Effective mass along ∇x from the ground state's density, in a hexagonal lattice with plane group p6

In the infinite continuum, H = −∇² + (∇²√ρ)/√ρ has ground state √ρ, where

ρ = 1 − 0.1 C₁ + 0.15 C₂ + 0.2 C₃
C₁ = cos(2x − y) + cos(x − 2y) + cos(x + y)
C₂ = cos 2x + cos 2y + cos(2x − 2y)
C₃ = cos(3x − y) + cos(2x − 3y) + cos(x + 2y)

The coordinates are the phases of the reciprocal basis vectors, in which ∇² = ∂x² + ∂x∂y + ∂y². For small k along ∇x the lowest band is φ|k|². Bound φ = m/m*, which is also a mean-field condensate's superfluid fraction at this density.

Bounds are rounded outwards (lower ones down, upper ones up). Percentages come from the printed numbers.

For periodic u, the state √ρ exp(iκ(x + u)) has energy κ²J, where J = ⟨ρ|∇(x + u)|²⟩ is a mean over the cell. The best u is exact to order κ², so φ = min J. Subdividing the cell proves 0.17 ≤ ρ ≤ 1.76, so φ ≥ 0.17. By Cauchy–Schwarz, any conserved current also gives a lower bound. A uniform one gives φ ≥ 1/⟨1/ρ⟩ ≥ 0.86. At fixed x, ρ averages to 1 + 0.15 cos 2x, so the best u(x) gives the harmonic mean of that, φ ≤ 0.989.

Any u has a residual r = ∇·ρ∇(x + u), and correcting it would lower J by exactly ⟨r (−∇·ρ∇)⁻¹ r⟩. Replacing ρ there by its extremes puts the minimum between J − R/0.17 and J − R/1.76, where R = ⟨r (−∇²)⁻¹ r⟩. These 38 waves are needed, with −∇²f = tf:

wave | t | mean square
f₁ = sin(2x − y) | 3 | 1/2
f₂ = sin(x + y) | 3 | 1/2
f₃ = sin 2x | 4 | 1/2
f₄ = sin(2x − 2y) | 4 | 1/2
f₅ = sin 2y | 4 | 1/2
f₆ = sin(3x − y) | 7 | 1/2
f₇ = sin(2x − 3y) | 7 | 1/2
f₈ = sin(x + 2y) | 7 | 1/2
f₉ = sin x | 1 | 1/2
f₁₀ = sin(x − y) | 1 | 1/2
f₁₁ = sin y | 1 | 1/2
f₁₂ = sin(x − 2y) | 3 | 1/2
f₁₃ = sin(3x − 2y) | 7 | 1/2
f₁₄ = sin(2x + y) | 7 | 1/2
f₁₅ = sin(x − 3y) | 7 | 1/2
f₁₆ = sin 3x | 9 | 1/2
f₁₇ = sin(3x − 3y) | 9 | 1/2
f₁₈ = sin 3y | 9 | 1/2
f₁₉ = sin(4x − 2y) | 12 | 1/2
f₂₀ = sin(2x + 2y) | 12 | 1/2
f₂₁ = sin(4x − y) | 13 | 1/2
f₂₂ = sin(4x − 3y) | 13 | 1/2
f₂₃ = sin(3x + y) | 13 | 1/2
f₂₄ = sin(x − 4y) | 13 | 1/2
f₂₅ = sin 4x | 16 | 1/2
f₂₆ = sin(4x − 4y) | 16 | 1/2
f₂₇ = sin 4y | 16 | 1/2
f₂₈ = sin(5x − 2y) | 19 | 1/2
f₂₉ = sin(5x − 3y) | 19 | 1/2
f₃₀ = sin(3x + 2y) | 19 | 1/2
f₃₁ = sin(2x + 3y) | 19 | 1/2
f₃₂ = sin(5x − y) | 21 | 1/2
f₃₃ = sin(5x − 4y) | 21 | 1/2
f₃₄ = sin(4x + y) | 21 | 1/2
f₃₅ = sin(x + 4y) | 21 | 1/2
f₃₆ = sin(x − 5y) | 21 | 1/2
f₃₇ = sin(6x − 2y) | 28 | 1/2
f₃₈ = sin(2x + 4y) | 28 | 1/2

∇x·∇C₁ = −1.5 f₁ − 1.5 f₂, ∇x·∇C₂ = −2 f₃ − f₄ − f₅ and ∇x·∇C₃ = −2.5 f₆ − 0.5 f₇ − 2 f₈. So u = 0 has r = 0.15 f₁ + 0.15 f₂ − 0.3 f₃ − 0.15 f₄ − 0.15 f₅ − 0.5 f₆ − 0.1 f₇ − 0.4 f₈ and R = 0.15²×(1/2)/3 + 0.15²×(1/2)/3 + 0.3²×(1/2)/4 + 0.15²×(1/2)/4 + 0.15²×(1/2)/4 + 0.5²×(1/2)/7 + 0.1²×(1/2)/7 + 0.4²×(1/2)/7 ≈ 0.054375, giving 0.680 ≤ φ ≤ 0.970, which gains nothing from below. Next vary u in f₁, f₃, f₆ and f₈.

−∇·(C₁∇f₁) = (3/4) f₂ + (3/4) f₁₂ + (9/4) f₁₆ + (9/4) f₁₇ + 3 f₁₉
−∇·(C₂∇f₁) = (3/2) f₇ + (3/2) f₁₄ + 3 f₂₁ + 3 f₂₂
−∇·(C₃∇f₁) = (3/4) f₉ + (3/4) f₁₅ + (9/4) f₂₃ + 3 f₂₆ + (15/4) f₂₈
−∇·(C₁∇f₃) = 2 f₈ + (1/2) f₁₀ + (1/2) f₁₁ + 2 f₁₃ + (7/2) f₂₁ + (7/2) f₂₃
−∇·(C₂∇f₃) = f₄ + f₅ + 3 f₁₉ + 3 f₂₀ + 4 f₂₅
−∇·(C₃∇f₃) = (1/2) f₁₀ + (3/2) f₁₈ + (5/2) f₂₂ + 4 f₃₀ + (9/2) f₃₂
−∇·(C₁∇f₆) = 2 f₄ + (5/4) f₉ + (11/4) f₁₄ + (17/4) f₂₂ + 5 f₂₅ + (23/4) f₂₈
−∇·(C₂∇f₆) = (3/2) f₂ + f₁₀ + 3 f₁₇ + 4 f₂₃ + (11/2) f₂₉ + 6 f₃₂
−∇·(C₃∇f₆) = (7/4) f₇ + (7/4) f₈ + (21/4) f₃₃ + (21/4) f₃₄ + 7 f₃₇
−∇·(C₁∇f₈) = 2 f₃ + (5/4) f₁₁ − (11/4) f₁₅ + (17/4) f₂₃ + 5 f₂₇ + (23/4) f₃₁
−∇·(C₂∇f₈) = f₉ − (3/2) f₁₂ + 3 f₁₆ − 4 f₂₄ + (11/2) f₃₀ + 6 f₃₅
−∇·(C₃∇f₈) = (7/4) f₆ − (7/4) f₇ + (21/4) f₃₄ − (21/4) f₃₆ + 7 f₃₈

With coefficients c₁, c₃, c₆ and c₈, J = 1 − 0.15 c₁ + 0.3 c₃ + 0.5 c₆ + 0.4 c₈ + 1.5 c₁² + 2 c₃² − 0.2 c₃c₈ + 3.5 c₆² + 0.35 c₆c₈ + 3.5 c₈². Near its minimum, u = 0.05 f₁ − 0.078 f₃ − 0.069 f₆ − 0.056 f₈ has J ≈ 0.9562 and
r = 0.169275 f₂ + 0.0008 f₃ − 0.1521 f₄ − 0.1383 f₅ + 0.0026 f₆ − 0.1067 f₇ + 0.00055 f₈ − 0.007725 f₉ + 0.01425 f₁₀ − 0.0109 f₁₁ − 0.00885 f₁₂ − 0.0156 f₁₃ − 0.030225 f₁₄ + 0.0079 f₁₅ + 0.03645 f₁₆ + 0.0423 f₁₇ + 0.0234 f₁₈ + 0.0501 f₁₉ + 0.0351 f₂₀ − 0.0498 f₂₁ − 0.012825 f₂₂ − 0.0322 f₂₃ − 0.0336 f₂₄ + 0.0123 f₂₅ − 0.03 f₂₆ − 0.028 f₂₇ − 0.077175 f₂₈ + 0.056925 f₂₉ + 0.1086 f₃₀ − 0.0322 f₃₁ + 0.1323 f₃₂ + 0.07245 f₃₃ + 0.13125 f₃₄ + 0.0504 f₃₅ − 0.0588 f₃₆ + 0.0966 f₃₇ + 0.0784 f₃₈.
Then R ≈ 0.0137 (its largest parts being 35% from f₂, 21% from f₄ and 17% from f₅), so 0.875 ≤ φ ≤ 0.949. The best u has the symmetry of ∇x·∇ρ, and all such waves up to a cutoff give:

symmetrized waves in u | J ≤ | φ ≥ | φ ≤ | width/(1 − φ) | time
15 with t ≤ 7 | 0.945 | 0.923 | 0.943 | 33% | 0.9 ms
36 with t ≤ 19 | 0.943 | 0.930 | 0.942 | 20% | 6 ms
81 with t ≤ 43 | 0.94014 | 0.93938 | 0.94006 | 1.1% | 2 ms
180 with t ≤ 97 | 0.939956 | 0.939924 | 0.939953 | 0.048% | 15 ms
384 with t ≤ 211 | 0.93994682 | 0.93994620 | 0.93994676 | 0.00093% | 16 ms

So 1.06389004 ≤ m*/m ≤ 1.06389068. Second order in ρ − 1 gives 1 − 0.054375, which is provably too high, by about 9.5% of 1 − φ.

Changing the modulation gives:

ρ | second order | certified φ
1 − 0.05 C₁ + 0.075 C₂ + 0.1 C₃ | 0.9864 | [0.9861, 0.9862]
1 + 0.15 C₂ + 0.2 C₃ | 0.9531 | [0.9524, 0.9525]
1 − 0.1 C₁ + 0.2 C₃ | 0.9625 | [0.9616, 0.9617]
1 − 0.1 C₁ + 0.15 C₂ | 0.9756 | [0.9751, 0.9752]